A two-dimensional donor in a quarter disc with a harmonic potential: local-energy bounds

In effective atomic units, H = −½∇² − 1/r + 0.03125r² acts in the 2D continuum region r < 4, 0 < φ < π/2, with ψ = 0 at r = 4 and ψ = 0 on the flat part of the boundary. Bound E, the lowest level with the angular factor sin 2φ, from both sides. Levels are counted within that sector.

Bounds, including intermediate ones, are rounded outwards (lower ones down, upper ones up). Gaps and shortfalls come from the printed numbers.

The term 0.03125r² is at least 0. Removing the wall at r = 4 lowers every level, to the Coulomb level n = 2 + 1/2 = 5/2, so E ≥ −1²/(2·2.5²) = −0.08000. A share 0.31 of the kinetic energy holds −1/r above its level n = 5/2, −0.08/0.31. The other 0.69 sees the empty cavity, whose lowest level exceeds 0.8242, so E ≥ 0.69·0.8242 − 0.08/0.31 ≥ 0.3106. The tangent 1/r ≤ (7/8)/r² + 2/7 turns the empty cavity's Bessel order 2 into 3/2. That function's first positive zero exceeds 4.493, so E ≥ 4.493²/32 − 2/7 ≥ 0.3451.

The angular factor is an eigenfunction of the angular Laplacian with eigenvalue −4. Put r = 4x and write the radial function as r² f(x). On 0 < x < 1,
  Hf = [−x f″ − 5f′ − (8 − 16x³)f]/(32x).
The boundary condition is f(1) = 0. If f > 0 inside, E lies between the extremes of the local energy e = Hf/f (Barta). For e to stay finite, f needs f′(0) = −(8/5)f(0) (the cusp) and f″(1) = −5f′(1).

For f = a₀ + a₁x + a₂x² + a₃x³ that means 8a₀ + 5a₁ = 0, a₀ + a₁ + a₂ + a₃ = 0 and 5a₁ + 12a₂ + 21a₃ = 0, so f = 45 − 72x + 23x² + 4x³ = (1 − x)(45 − 27x − 4x²). Then e = (75 + 8x + 180x² − 108x³ − 16x⁴)/(360 − 216x − 32x²), which is least at x = 0 and greatest at x = 1, so 5/24 ≤ E ≤ 139/112.

Degree 4 allows:
  f = (1 − x)(10 − 6x − 7x² + 5x³) = 10 − 16x − x² + 12x³ − 5x⁴,
  f′ = −16 − 2x + 36x² − 20x³,
  f″ = −2 + 72x − 60x²,
  32x·Hf = 140x − 244x² + 224x³ − 216x⁴ − 16x⁵ + 192x⁶ − 80x⁷,
  e = (35 − 26x + 30x² − 24x³ − 28x⁴ + 20x⁵)/(80 − 48x − 56x² + 40x³).
Expand both polynomials in x^j(1 − x)^(5 − j):
j | numerator | denominator | ratio
0 | 35 | 80 | 0.438
1 | 149 | 352 | 0.423
2 | 276 | 552 | 0.500
3 | 260 | 384 | 0.677
4 | 85 | 120 | 0.708
5 | 7 | 16 | 0.438
The denominators are positive, so f has no other zero and e is a weighted mean of the ratios. Rows 1 and 4, rounded outwards, prove 0.423 ≤ E ≤ 0.709. Subdivision sharpens that to 0.435 ≤ E ≤ 0.619, with e least near x = 0.05.

Degree 9 does better:
  f = (1 − x)(150 − 90x − 154x² + 72x³ + 137x⁴ − 62x⁵ − 86x⁶ + 77x⁷ − 18x⁸) = 150 − 240x − 64x² + 226x³ + 65x⁴ − 199x⁵ − 24x⁶ + 163x⁷ − 95x⁸ + 18x⁹,
  f′ = −240 − 128x + 678x² + 260x³ − 995x⁴ − 144x⁵ + 1141x⁶ − 760x⁷ + 162x⁸,
  f″ = −128 + 1356x + 780x² − 3980x³ − 720x⁴ + 6846x⁵ − 5320x⁶ + 1296x⁷,
  32x·Hf = 2688x − 4234x² − 1488x³ + 4595x⁴ + 2008x⁵ − 8743x⁶ + 8856x⁷ − 4530x⁸ − 528x⁹ + 2608x¹⁰ − 1520x¹¹ + 288x¹²,
  e = (2688 − 1546x − 3034x² + 1561x³ + 3569x⁴ − 5174x⁵ + 3682x⁶ − 848x⁷ − 1376x⁸ + 1232x⁹ − 288x¹⁰)/(4800 − 2880x − 4928x² + 2304x³ + 4384x⁴ − 1984x⁵ − 2752x⁶ + 2464x⁷ − 576x⁸).
Expand both polynomials in x^j(1 − x)^(10 − j):
j | numerator | denominator | ratio
0 | 2688 | 4800 | 0.56000
1 | 25334 | 45120 | 0.56148
2 | 104012 | 185152 | 0.56177
3 | 244193 | 435200 | 0.56111
4 | 364160 | 648608 | 0.56145
5 | 361697 | 643456 | 0.56212
6 | 243286 | 433888 | 0.56071
7 | 110947 | 198048 | 0.56020
8 | 33100 | 58944 | 0.56155
9 | 5829 | 10400 | 0.56048
10 | 466 | 832 | 0.56010
Rows 0 and 5 prove 0.56000 ≤ E ≤ 0.56212. Subdivision sharpens that to 0.56000 ≤ E ≤ 0.56144, with e least at x = 0.

The next level in the sector is Δ ≈ 1.28 higher. Polynomials fitted to flatten e about a numerical solution's energy, checked exactly, give:
degree | lower | upper | gap/Δ | seconds
5 | 0.534 | 0.596 | 0.048 | 0.008
7 | 0.5604 | 0.5619 | 0.0012 | 0.01
9 | 0.561150 | 0.561221 | 5.5e-5 | 0.02
11 | 0.5611836 | 0.5611869 | 2.6e-6 | 0.02
14 | 0.5611852342 | 0.5611852439 | 7.6e-9 | 0.03

At E ≈ 0.5612 the eigenfunction's series begins 1 − 1.6x − 0.430x² + 1.53x³ + 0.358x⁴ − 1.24x⁵, and f/150 begins 1 − 1.6x − 0.427x² + 1.51x³ + 0.433x⁴ − 1.33x⁵. The printed f of degree 9 has ⟨r⟩ ≈ 2.285, against 2.285 for the eigenfunction (both uncertified). Its bounds are 0.0011 Δ apart, while its mean energy is only 2.8e-8 Δ above E (from unrounded values). The comparison bounds fall short of the best upper bound by 0.50 Δ (free atom), 0.20 Δ (shared kinetic energy) and 0.17 Δ (inverse-square tangent).

Local-energy bounds on the same level with ∂ψ/∂r = −σψ at r = 4:
σ | lower | upper
0 | 0.2643 | 0.2644
0.2 | 0.3142 | 0.3143
2 | 0.4729 | 0.4730
∞ (ψ = 0) | 0.5611 | 0.5612